A sum of squares for two coupled anharmonic coordinates

(a) A particle in two dimensions has H = −∇² + V with V = x⁴/2 + 4xy + 4y² (ħ²/2m = 1). E₀ is its lowest energy. Enclose E₀ between a sum of squares and a Gaussian.
(b) As in (a), with V = 2x⁴ + 4xy + 4y².
(c) As in (a), with V = 4x⁴ + 4xy + 4y².

Bounds are rounded outwards (lower ones down, upper ones up). Gaps and percentages come from the rounded numbers as printed.

(a) For any real vector field W, H = ΣAᵢ†Aᵢ + U with Aᵢ = ∂ᵢ + Wᵢ and U = V + div W − |W|². So E₀ ≥ min U.

W = (x/2, y/2) has div W = 1 and |W|² = x²/4 + y²/4, so
  U = x⁴/2 − x²/4 + 4xy + 15y²/4 + 1
    = (1/2)(x² − 29/20)² + (6/5)(x + 5y/3)² + 5y²/12 − 41/800
and E₀ ≥ −41/800 > −0.052.

W = (3x/4 + 3y/4, 3x/4 + 11y/6) has div W = 31/12 and |W|² = 9x²/8 + 31xy/8 + 565y²/144, so
  U = x⁴/2 − 9x²/8 + xy/8 + 11y²/144 + 31/12
    = (1/2)(x² − 6/5)² + (3/40)(x + 5y/6)² + 7y²/288 + 559/300
and E₀ ≥ 559/300 > 1.863.

Upper bound. Let ψ² be Gaussian with covariance C = [[α, κ], [κ, β]] and mean 0, so that its kinetic energy is tr C⁻¹/4. Here ⟨V⟩ = 3α²/2 + 4κ + 4β. With α = 1/2, β = 1/3 and κ = −1/6, E₀ ≤ (3/5 + 9/10) + (3/8 − 2/3 + 4/3) = 61/24 < 2.542.

So 1.863 ≤ E₀ ≤ 2.542, a gap of 23% of the zero-point energy (2.97). Numerically (uncertified) E₀ ≈ 2.4694. On the same scale the lower bounds −0.052 and 1.863 miss it by 85% and 20%, and the upper by 2.4%.

(b) W = (x, y) has div W = 2 and |W|² = x² + y², so
  U = 2x⁴ − x² + 4xy + 3y² + 2
    = 2(x² − 7/12)² + (4/3)(x + 3y/2)² + 95/72
and E₀ ≥ 95/72 > 1.319.

W = (7x/5 + 3y/5, 3x/5 + 19y/10) has div W = 33/10 and |W|² = 58x²/25 + 99xy/25 + 397y²/100, so
  U = 2x⁴ − 58x²/25 + xy/25 + 3y²/100 + 33/10
    = 2(x² − 7/12)² + (1/75)(x + 3y/2)² + 943/360
and E₀ ≥ 943/360 > 2.619.

Upper bound. Here ⟨V⟩ = 6α² + 4κ + 4β. With α = 3/10, β = 3/10 and κ = −1/10, E₀ ≤ (15/16 + 15/16) + (27/50 − 2/5 + 6/5) = 643/200 = 3.215.

So 2.619 ≤ E₀ ≤ 3.215, a gap of 18% of the zero-point energy (3.29). Numerically (uncertified) E₀ ≈ 3.1684. On the same scale the lower bounds 1.319 and 2.619 miss it by 56% and 17%, and the upper by 1.4%.

(c) W = (3x/2, 3y/2) has div W = 3 and |W|² = 9x²/4 + 9y²/4, so
  U = 4x⁴ − 9x²/4 + 4xy + 7y²/4 + 3
    = 4(x² − 19/32)² + (5/2)(x + 4y/5)² + 3y²/20 + 407/256
and E₀ ≥ 407/256 > 1.589.

W = (x, 3y/2) has div W = 5/2 and |W|² = x² + 9y²/4, so
  U = 4x⁴ − x² + 4xy + 7y²/4 + 5/2
    = 4(x² − 23/56)² + (16/7)(x + 7y/8)² + 1431/784
and E₀ ≥ 1431/784 > 1.825.

W = (3x/2 + 3y/5, 3x/5 + 19y/10) has div W = 17/5 and |W|² = 261x²/100 + 102xy/25 + 397y²/100, so
  U = 4x⁴ − 261x²/100 − 2xy/25 + 3y²/100 + 17/5
    = 4(x² − 1/3)² + (17/300)(x − 12y/17)² + 3y²/1700 + 133/45
and E₀ ≥ 133/45 > 2.955.

Upper bound. Here ⟨V⟩ = 12α² + 4κ + 4β. With α = 1/4, β = 1/4 and κ = −1/20, E₀ ≤ (25/24 + 25/24) + (3/4 − 1/5 + 1) = 109/30 < 3.634.

So 2.955 ≤ E₀ ≤ 3.634, a gap of 19% of the zero-point energy (3.63). Numerically (uncertified) E₀ ≈ 3.5683. On the same scale the lower bounds 1.589, 1.825 and 2.955 miss it by 55%, 48% and 17%, and the upper by 1.8%.